Temple and Schur bounds for Cu₄ as a three-armed star

All 4 sites are Cu²⁺ (s = 1/2). H = Σ J Sᵢ·Sⱼ over 3 bonds (model values, cm⁻¹):
J = 100 on 1–2, 1–4
J = 80 on 1–3
Bound E(S), the lowest energy of total spin S, and find the ground state's spin.

Bounds are rounded outwards (lower ones down, upper ones up), and the squared elements w and the terms of Schur's sum are rounded up. Errors and differences come from the printed numbers.

With S(…) summing spins, H is H₀ = 100 S₁·S(2,3,4) plus V = −20 S₁·S₃. If S(2,4) and S(2,3,4) have spins a and b, H₀ has Kambe's levels ε = −50 b(b+1) + 50 S(S+1) − 37.5. Also −20 S₁·S₃ ≥ −20×(1/2)×(1/2) = −5.

By Weyl, a sector's nth level is at least its nth ε − 5; ρ is this bound for n = 2. Its first Kambe state has ⟨H⟩ = η ≥ E, where each bond of V adds J × projection factors × the dot product of the groups it joins. V's squared elements w to other states follow from 6j symbols, and only nonzero ones are listed. Temple gives E ≥ η − Σw/(ρ − η) if η < ρ. The Schur complement gives E ≥ L if L < ρ and Σ w/(ε − 5 − L) ≤ η − L.

S = 1, 3 multiplets: (a, b) = (1, 3/2) at ε = −125, (0, 1/2) at 25, (1, 1/2) at 25.
  η = −125 − 20×(1/3)×(−5/4) = −350/3, between −116.6667 and −116.6666, and ρ = 20.
  To (1, 1/2) at 25: w = 20²×2/9 < 88.89
  Temple: E ≥ −116.6667 − 88.89/136.6666 ≥ −117.318.
  Schur: L = −117.315 works, as 88.89/137.315 ≤ 0.6474 ≤ 0.6483.

S = 0, 2 multiplets: (a, b) = (0, 1/2) at ε = −75, (1, 1/2) at −75.
  η = −75 − 20×(−3/4) = −60. The lowest ε is degenerate, so Weyl's E ≥ −80 stands.

Diagonalization certifies −117.2842 ≤ E(1) ≤ −117.2841. Errors from that upper end, relative to η − E ≈ −116.6666 + 117.2841 = 0.6175, with Schur and Ritz keeping the lowest Kambe states exactly:
  Weyl: ≥ −130 (2059%)
  Temple: ≥ −117.318 (5.5%)
  1 state: ≥ −117.315 (5.0%), ≤ −116.6666 (100%)

For other spins Weyl gives E(2) ≥ 70 from (1, 3/2). So S = 1 is lowest, by between −80 + 117.2841 = 37.2841 and −60 + 117.2842 = 57.2842 cm⁻¹.